Moment hierarchy for the spin-3/2 Heisenberg model on the line graph of the NbO net, J = (1, 1)

Spins 3/2 sit on the infinite line graph of the NbO net (a site on each of its bonds, with two sites joined if those bonds meet). Its 3D cell has six sites (A1 to A6), and A4(−1,−1,−1) is A4 shifted by (−1,−1,−1) cells. Each cell's 18 bonds form two symmetry classes:
class 1, J₁ = 1: A1–A2, A1–A3, A1–A4, A1–A5, A2–A4(−1,−1,−1), A2–A5(0,−1,0), A2–A6(−1,−1,0), A3–A4(−1,0,0), A3–A5(0,0,1), A3–A6(−1,−1,0), A4–A6, A5–A6 (making a connected net)
class 2, J₂ = 1: A1–A6, A1–A6(−1,−1,0), A2–A3, A2–A3(0,−1,−1), A4–A5, A4–A5(1,0,1) (making chains)
H = Σ J Sᵢ·Sⱼ counts each bond once, with ħ = 1. Bound the ground-state energy per site, e.

Bounds and proved ranges are rounded outwards (lower ends down, upper ends up), and a tiny safety margin can shift even round values. Gaps and percentages come from the printed numbers.

Let c₁, c₂ be the means of ⟨S·S⟩ over each class. Then e = 2c₁ + c₂. Adding angular momenta shows 4c₁ + 2c₂ ≥ −15/2 on a tetrahedron (A1, A4, A5, A6). Multiplying by 0.5 gives e ≥ −3.7500.

Any state bounds e from above. These repeat a unit along the given cell vectors, perhaps with commuting or disjoint gates on top, so that interval arithmetic can evaluate them on the infinite lattice.
optimized unit | repeated by | e ≤
six unentangled spins | (1,0,0) (0,1,0) (0,0,1) | −2.25 + 10⁻⁶
six spins with 18 commuting gates exp(−iθSᶻSᶻ), one a bond, in local axes | (1,0,0) (0,1,0) (0,0,1) | −2.7716
three 8-site clusters | (2,2,0) (1,0,1) (0,1,1) | −2.6360
three 8-site clusters joined by twelve 2-site gates | (2,2,0) (1,0,1) (0,1,1) | −2.8474

The matrix ⟨P†Q⟩ over any list of operators is positive semidefinite in every state. A ground state averaged over symmetries keeps its energy, so entries can be equated under translations and 48 point operations, and many vanish or coincide by spin symmetries and time reversal. Optimizing over the remaining entries, or moments, is a semidefinite program, whose dual certificate is verified in interval arithmetic. The list is centred on A1, with 1 included, and reach is the sum of an operator's sites' distances from the centre, in bonds. For example, with A1, A2, A6 as sites 0 to 2, the matrix's real part, summed over components, includes
P \ Q | S₀ | S₁ | S₂ | iS₀×S₁ | iS₀×S₂
S₀ | 15/4 | c₁ | c₂ | −c₁ | −c₂
S₁ | c₁ | 15/4 | ⟨S₁·S₂⟩ | c₁ | 0
S₂ | c₂ | ⟨S₁·S₂⟩ | 15/4 | 0 | c₂
iS₀×S₁ | −c₁ | c₁ | 0 | 225/16 − c₁ − ⟨(S₀·S₁)²⟩ | (15/4)⟨S₁·S₂⟩ − Re⟨(S₀·S₁)(S₀·S₂)⟩
iS₀×S₂ | −c₂ | 0 | c₂ | (15/4)⟨S₁·S₂⟩ − Re⟨(S₀·S₁)(S₀·S₂)⟩ | 225/16 − c₂ − ⟨(S₀·S₂)²⟩

rung | operators added (how many) | moments | e ≥ | relative gap to −2.8474 | uncertified c₁, c₂ | seconds
1 | Sᵢ to reach 1 (7) | 5 | −3.7501 | 32% | −1.25, −1.25 | <0.1
2 | Sᵢ to reach 3 (75) | 63 | −3.7501 | 32% | −1.17, −1.41 | <0.1
3 | Sᵢ·Sⱼ on bonds to reach 4 (48) | 152 | −3.7501 | 32% | −1.19, −1.38 | <0.1
4 | Sᵢ×Sⱼ on bonds to reach 5 (102) | 531 | −3.2744 | 15% | −1.09, −1.09 | 0.6
5 | rank-2 SᵢSⱼ on bonds to reach 4 (48) | 531 | −3.2744 | 15% | −1.09, −1.09 | 0.6
6 | products of spins two steps apart to reach 2 (81) | 1065 | −3.2594 | 14% | −1.09, −1.08 | 2
7 | three-spin products to reach 2 (60) | 1309 | −3.1600 | 11% | −1.05, −1.05 | 3
8 | products of spins two steps apart to reach 3 (189); three-spin products to reach 4 (284) | 4390 | −3.1247 | 9.7% | −1.04, −1.04 | 41
Rank 2 is the symmetric traceless part of the tensor product, and pairs two steps apart get all three products. Three-spin products live on connected triples, as Sᵢ(Sⱼ·Sₖ) and Sᵢ·(Sⱼ×Sₖ). A * marks a valid bound from a solve that stopped short. Here and below, a list inherits the bound of any list that it contains, where that is higher than its own solve gave.

Starting from rung 7's −3.1600, each group of operators is either dropped or extended by one shell, and the extensions' gains were used to choose rung 8:
operators | e ≥ if dropped | next reach (how many) | moments | e ≥ if extended
Sᵢ | −3.2557 | 4 (169) | 1837 | −3.1600*
Sᵢ·Sⱼ on bonds | −3.1928 | 5 (102) | 1539 | −3.1600
Sᵢ×Sⱼ on bonds | −3.3005 | 6 (164) | 1716 | −3.1600*
rank-2 SᵢSⱼ on bonds | −3.1600 | 5 (102) | 1539 | −3.1600
products of spins two steps apart | −3.1631 | 3 (189) | 1963 | −3.1577
three-spin products | −3.2594 | 3 (140) | 1870 | −3.1283*
Dropping Sᵢ×Sⱼ on bonds costs most, 0.1405 or 45% of that rung's gap.

Rung 8 raises the −3.7500 worked out above to −3.1247, with a separate certificate that isn't printed. So −3.1247 ≤ e ≤ −2.8474, which is 0.5974 to 0.8747 below the unentangled state's −2.25. Minimizing and maximizing a mean under rung 7 and e ≤ −2.8474 bounds it too.
symmetry-averaged mean | rung 8, uncertified | best trial state | proved range
c₁ | −1.042 | −0.282 | −2.499 to 0.021
c₂ | −1.041 | −2.284 | −2.892 to 2.145
S·S on A1–A2(0,1,0) (2 steps) | 0.279 | not run | −0.422 to 2.111
S·S on A1–A2(1,1,0) (2 steps) | 0.279 | not run | −2.076 to 1.316
S·S on A1–A6(−1,0,0) (3 steps) | −0.105 | not run | ≥ −2.728
S·S on A1–A1(1,0,0) (3 steps) | −0.086 | not run | ≥ −2.580
S·S on A1–A2(1,0,1) (4 steps) | 0.031 | not run | not run

At other values of J₂, rung 7 and a state with commuting gates, its repeating unit and angles chosen afresh for each row, give these bounds, beside the rung's uncertified means:
J₂ | e ≥ | e ≤ | relative gap | c₁ | c₂ | S·S on A1–A2(0,1,0)
0.25 | −4.4763 | −4.3539 | 2.8% | −2.50 | 2.06 | 1.99
0.5 | −3.9691 | −3.8215 | 3.9% | −2.48 | 1.99 | 1.91
0.75 | −3.4910 | −3.2936 | 6.0% | −2.42 | 1.81 | 1.75
1.25 | −3.7708 | −3.3983 | 11% | −0.20 | −2.70 | 0.01
1.5 | −4.4583 | −4.0440 | 10% | −0.14 | −2.79 | 0.005
2 | −5.8690 | −5.3528 | 9.6% | −0.09 | −2.84 | 0.003